Exactly solvable pieces for the spin-1 Heisenberg model on the line graph of the NbO net, J = (1/2, 1)

Spins 1 sit on the infinite line graph of the NbO net (a site on each of its bonds, with two sites joined if those bonds meet). Its 3D cell has six sites (A1 to A6), and A4(−1,−1,−1) is A4 shifted by (−1,−1,−1) cells. Each cell's 18 bonds form two symmetry classes:
class 1, J₁ = 1/2: A1–A2, A1–A3, A1–A4, A1–A5, A2–A4(−1,−1,−1), A2–A5(0,−1,0), A2–A6(−1,−1,0), A3–A4(−1,0,0), A3–A5(0,0,1), A3–A6(−1,−1,0), A4–A6, A5–A6 (making a connected net)
class 2, J₂ = 1: A1–A6, A1–A6(−1,−1,0), A2–A3, A2–A3(0,−1,−1), A4–A5, A4–A5(1,0,1) (making chains)
H = Σ J Sᵢ·Sⱼ counts each bond once, with ħ = 1. Bound the ground-state energy per site, e.

Decimal bounds are rounded outwards (lower ones down, upper ones up). Gaps and percentages come from the printed numbers.

Let cₖ be the mean of ⟨S·S⟩ over class k. The classes have 2 and 1 bonds per site, so e = c₁ + c₂. An operator inequality on a small piece, averaged over its symmetry copies, constrains c₁ and c₂ in any state. Minimizing e under such constraints gives a lower bound. A piece's sites are numbered as listed, and a sum of spins shares its letter with its quantum number.

Single bonds allow −2 ≤ c₁, c₂ ≤ 1, so e ≥ −4, with the optimum c = (−2, −2).

Stars.
(a) On the four-arm star {A1, A2, A3, A6, A6(−1,−1,0)}, K = S₂+S₃+S₄+S₅ and T = S₁+K give S₁·K = (1/2)T(T+1) − (1/2)K(K+1) − 1, with minimum −5 at (K, T) = (4, 3) (next −4 at (3, 2), then −3 at (2, 1)). Its bonds 1–2, 1–3 (class 1) and 1–4, 1–5 (class 2) give 2c₁ + 2c₂ ≥ −5, which the last optimum's −8 violates.
By (a), e = (1/2)(2c₁ + 2c₂) ≥ −5/2, now at c = (−1, −3/2).

Simplices.
(b) On the tetrahedron {A1, A4, A5, A6}, T = S₁+S₂+S₃+S₄ gives S₁·S₂ + S₁·S₃ + S₁·S₄ + S₂·S₃ + S₂·S₄ + S₃·S₄ = (1/2)T(T+1) − 4, with minimum −4 at T = 0 (next −3 at 1, then −1 at 2). Its bonds 1–2, 1–3, 2–4, 3–4 (class 1) and 1–4, 2–3 (class 2) give 4c₁ + 2c₂ ≥ −4, which the last optimum's −7 violates.
The new optimum also rests on a piece of an earlier kind.
(c) On the two-arm star {A1, A6, A6(−1,−1,0)}, K = S₂+S₃ and T = S₁+K give S₁·K = (1/2)T(T+1) − (1/2)K(K+1) − 1, with minimum −3 at (K, T) = (2, 1) (next −2 at (1, 0), then −1 at (1, 1) and (2, 2)). Its two bonds of class 2 give 2c₂ ≥ −3, which the last optimum's −3 just meets.
By (c) and (b), e = (1/4)(2c₂) + (1/4)(4c₁ + 2c₂) ≥ −3/4 − 1 = −7/4, now at c = (−1/4, −3/2).

Complete multipartite pieces.
(d) On the square {A1, A2, A3, A6(−1,−1,0)} (opposite corners first), K = S₁+S₂, L = S₃+S₄ and T = K+L give K·L = (1/2)T(T+1) − (1/2)L(L+1) − (1/2)K(K+1), with minimum −6 at (K, L, T) = (2, 2, 0) (next −5 at (2, 2, 1)). Its bonds 1–3, 2–4 (class 1) and 1–4, 2–3 (class 2) give 2c₁ + 2c₂ ≥ −6, which the last optimum's −7/2 satisfies.
They gain nothing, as c = (−1/4, −3/2) still satisfies both inequalities kept for these pieces. The other is 4c₁ ≥ −6, from equal weights on the square {A1, A6, A4, A5} (opposite corners first).

Pieces with weighted inner bonds.
(e) On the 5-site piece {A1, A6, A2, A3, A6(−1,−1,0)}, K = S₃+S₄+S₅, L = S₂+K and T = S₁+L give 2S₁·L + S₃·S₄ + S₃·S₅ + S₄·S₅ = T(T+1) − L(L+1) + (1/2)K(K+1) − 5, with minimum −8 at (K, L, T) = (1, 2, 1) and (2, 3, 2) (next −7 at (0, 1, 0) and (3, 4, 3)). Its bonds 1–3, 1–4, 3–5, 4–5 (class 1) and 1–2, 1–5, 3–4 (class 2), counted with their weights, give 6c₁ + 5c₂ ≥ −8, which the last optimum's −9 violates.
By (c) and (e), e = (1/12)(2c₂) + (1/6)(6c₁ + 5c₂) ≥ −1/4 − 4/3 = −19/12, now at c = (−1/12, −3/2).

Trial states give upper bounds.
Put A3, A5 and A6 down and A1, A2 and A4 up in every cell. Then 6 of 12 and 6 of 6 bonds are antiparallel, so c = (0, −1) and e ≤ −1.
On each antiparallel bond of class 2, with i up and j down, now apply exp(−2iθ SˣᵢSʸⱼ), and write s = sin θ, u = cos θ. These gates commute, and a partner of spin S shortens a site's mean spin by u^(2S). Summing 2S over a site's partners gives m = 4. With g = uᵐ⁻¹, a gated bond's ⟨S·S⟩ is multiplied by gᵢgⱼ + s(gᵢ + gⱼ), and any other's by u^(2S) for each partner that its ends don't share:
  c₁ = 0
  c₂ = −u⁶ − 2su³
At s = 0.27, c ≈ (0, −1.278896) and e ≤ −1.2788.
Or isolate the bonds {A1, A6}, {A2, A3} and {A4, A5}, repeated in every cell. Rotation-averaged ground states make all other bonds vanish. So e ≤ (−3 × 2)/6 = −1.

Each row keeps the pieces above it, except in the last column. Gaps run from the exact fractions above to the −1.2788 of the gated state, relative to its magnitude.
pieces added | inequalities kept for these pieces (the strongest for each left side) | e ≥ | gap | e ≥ from these and single bonds
single bonds | 4 | −4.0000 | 213% | −4.0000
stars | 6 | −2.5000 | 95% | −2.5000
simplices | 1 | −1.7500 | 37% | −2.0000
complete multipartite pieces | 2 | −1.7500 | 37% | −3.0000
pieces with weighted inner bonds | 43 | −1.5834 | 24% | −1.6191
The last column also rests on:
  −12c₁ + 4c₂ ≥ −8, from weights 2 (1–2, 3–4) and −3 (1–3, 1–4, 2–3, 2–4) on the tetrahedron {A1, A6, A4, A5}
  for simplices, e = (1/2)c₂ + (1/4)(4c₁ + 2c₂) ≥ −1 − 1 = −2
  for complete multipartite pieces, e = (1/2)(2c₁ + 2c₂) ≥ −3
  for pieces with weighted inner bonds, e = (1/84)(−12c₁ + 4c₂) + (4/21)(6c₁ + 5c₂) ≥ −2/21 − 32/21 = −34/21
Of the inequalities kept in all rows together, 45 aren't printed above, as no bound in the table needs them.

So −1.5834 ≤ e ≤ −1.2788. The gated state leaves slack 0.4422 in (c) and 1.6055 in (e). Multiplied by 1/12 and 1/6, that is 12% and 88% of the gap of 0.3046. With e ≤ −1.2788, single bonds and the lettered inequalities force −0.722 ≤ c₁ ≤ 0.222; −1.500 ≤ c₂ ≤ −0.557.

Varying J₁ alone also uses:
  8c₁ + 2c₂ ≥ −8, from weights 2 (1–2, 1–3, 1–4, 1–5) and 1 (2–3, 4–5) on the bow tie {A1, A2, A3, A4, A5}
  12c₁ + 6c₂ ≥ −10, from weights 2 (1–2, 1–3, 1–4, 1–5, 1–6, 1–7) and 1 (2–3, 2–4, 3–4, 5–6, 5–7, 6–7) on the 7-site piece {A1, A2, A3, A6(−1,−1,0), A4, A5, A6}
The bound is then a broken line:
J₁ | optimal c | e ≥
0 to 1 | (−1/12, −3/2) | −3/2 − (1/6)J₁
1 to 2 | (−7/6, 2/3) | 2/3 − (7/3)J₁